The scattering length of the tail 1/r⁶ − 1/r¹² outside a hard core in the s wave, bounded by its Born series

In the continuum in three dimensions, H = −∇² + g v(r) (ħ = 1, mass ½), with v(r) = 1/r⁶ − 1/r¹² outside a hard core at r = 1, where the wavefunction vanishes. At zero energy and ℓ = 0 the radial function R approaches 1 − a/r. How tightly do N Born terms confine a at g = 200 and g = −21, and what changes with ℓ = 1?

Bounds are rounded outwards (lower ones down, upper ones up), as is the limit on the eigenvalues x, but coefficients in formulas go to the nearest. Percentages, except shares of μ, come from the printed numbers.

Expand r R = Σ(−g)ⁿfₙ from the free solution f₀ = r − 1. Later orders are bounded and solve −fₙ₊₁″ = v fₙ with fₙ₊₁(1) = 0. Then a = 1 + m₀g − m₁g² + m₂g³ − …, with mₙ = fₙ₊₁(∞).

v f₀ = 1/r⁵ − 1/r⁶ − 1/r¹¹ + 1/r¹²
f₁ = 31/990 − 1/(12r³) + 1/(20r⁴) + 1/(90r⁹) − 1/(110r¹⁰)
m₀ = 31/990 ≈ 0.03131313
v f₁ = 31/(990r⁶) − 1/(12r⁹) + 1/(20r¹⁰) − 31/(990r¹²) + 17/(180r¹⁵) − 13/(220r¹⁶) − 1/(90r²¹) + 1/(110r²²)
f₂ = 270113/376576200 − 31/(19800r⁴) + 1/(672r⁷) − 1/(1440r⁸) + 31/(108900r¹⁰) − 17/(32760r¹³) + 13/(46200r¹⁴) + 1/(34200r¹⁹) − 1/(46200r²⁰)
m₁ = 270113/376576200 ≈ 0.0007172864
m₂ ≈ 0.00001932555, m₃ ≈ 5.320810×10⁻⁷, m₄ ≈ 1.470543×10⁻⁸, m₅ ≈ 4.067182×10⁻¹⁰, m₆ ≈ 1.125049×10⁻¹¹

These are moments of a positive measure μ on the eigenvalues x of the Birman–Schwinger kernel K = √v (−∇²)⁻¹ √v, and a − 1 = ∫ g dμ/(1 + gx). Here Tr K = 9/220 ≈ 0.040909 and Tr K² = 613/762300 ≈ 0.00080415, which exceeds each x², so 0 < x < 1/35. For g > −35, Jensen's inequality for dμ shows that 1 + (31g/990)/(1 + 0.0229069g) is below a for repulsion and above it for attraction. For x dμ it gives a ≤ 1 + 31g/990 − 0.000717286g²/(1 + 0.0269426g). For (1 − 35x)dμ, whose mean is (m₁ − 35m₂)/(m₀ − 35m₁) ≈ 0.00658691, it gives a ≥ 1 + 0.00806815g/(1 + 0.00658691g) + 0.0232450g/(1 + g/35). With m₀m₂ − m₁² ≈ 9.0644×10⁻⁸, m₀m₃ − m₁m₂ ≈ 2.7992×10⁻⁹ and m₁m₃ − m₂² ≈ 8.1777×10⁻¹², the two-point Gauss rule sharpens the first formula to 1 + (31g/990 + 0.000249696g²)/(1 + 0.0308810g + 0.0000902179g²). Decimals are shown rounded, while these formulas, the Born sums and the bounds use unrounded ones. The tables use such rules for N moments, fixing nodes at the ends of the range as needed (Radau, Lobatto), and gaps are relative to a − 1 as found by direct integration.

At g = 200 the series diverges, its radius being below m₀/m₁ ≈ 43.65:
N | Born sum | lower | upper | gap
1 | 7.263 | 1.93 | 7.27 | 347%
2 | −21.43 | 2.12 | 2.99 | 56%
3 | 133.2 | 2.38 | 2.78 | 26%
4 | −718.2 | 2.506 | 2.68 | 11%
5 | 3988 | 2.514 | 2.5480 | 2.2%
6 | −22040 | 2.53941 | 2.5464 | 0.45%
7 | 122000 | 2.53958 | 2.54040 | 0.053%
Direct integration (uncertified) gives 2.54028, so the upper bound has 80% of the slack at N = 4.

At g = −21 the sector has no bound state, since 21 < 35:
N | Born sum | lower | upper | gap
1 | 0.3424 | −0.65 | 0.35 | 71%
2 | 0.02610 | −0.449 | −0.26 | 14%
3 | −0.1529 | −0.417 | −0.386 | 2.2%
4 | −0.2564 | −0.4061 | −0.39913 | 0.50%
5 | −0.3164 | −0.40025 | −0.399626 | 0.045%
6 | −0.3513 | −0.399669 | −0.39964410 | 0.0018%
Direct integration (uncertified) gives −0.39964442, so the four-term sum misses by 10% and the Gauss rule by 0.037%.

With ℓ = 1, R approaches r − a/r², r²R = Σ(−g)ⁿfₙ, f₀ = r³ − 1 and −fₙ₊₁″ + 2fₙ₊₁′/r = v fₙ with fₙ₊₁(1) = 0:
v f₀ = 1/r³ − 1/r⁶ − 1/r⁹ + 1/r¹²
f₁ = 27/130 − 1/(4r) + 1/(28r⁴) + 1/(70r⁷) − 1/(130r¹⁰)
m₀ = 27/130 ≈ 0.2076923
m₁ ≈ 0.001484259, m₂ ≈ 0.00002252089, m₃ ≈ 3.693554×10⁻⁷
Now Tr K = 51/1820 ≈ 0.028022 and Tr K² = 31023/101761660 ≈ 0.00030486, so 0 < x < 1/57. For g > −57, 1 + 0.135692g/(1 + 0.00162945g) + 0.0719998g/(1 + g/57) ≤ a ≤ 1 + 27g/130 − 0.00148426g²/(1 + 0.0151732g). At g = 200 that is 24.6 ≤ a ≤ 27.9, around the integrated 26.20, a gap of 13% instead of 26%. The Gauss rule 1 + (27g/130 + 0.00214898g²)/(1 + 0.0174934g + 0.0000165814g²) gives a ≥ 25.69. Numerically, the largest x is 1/59.74 instead of 1/36.15, and its share of μ 38% instead of 80%.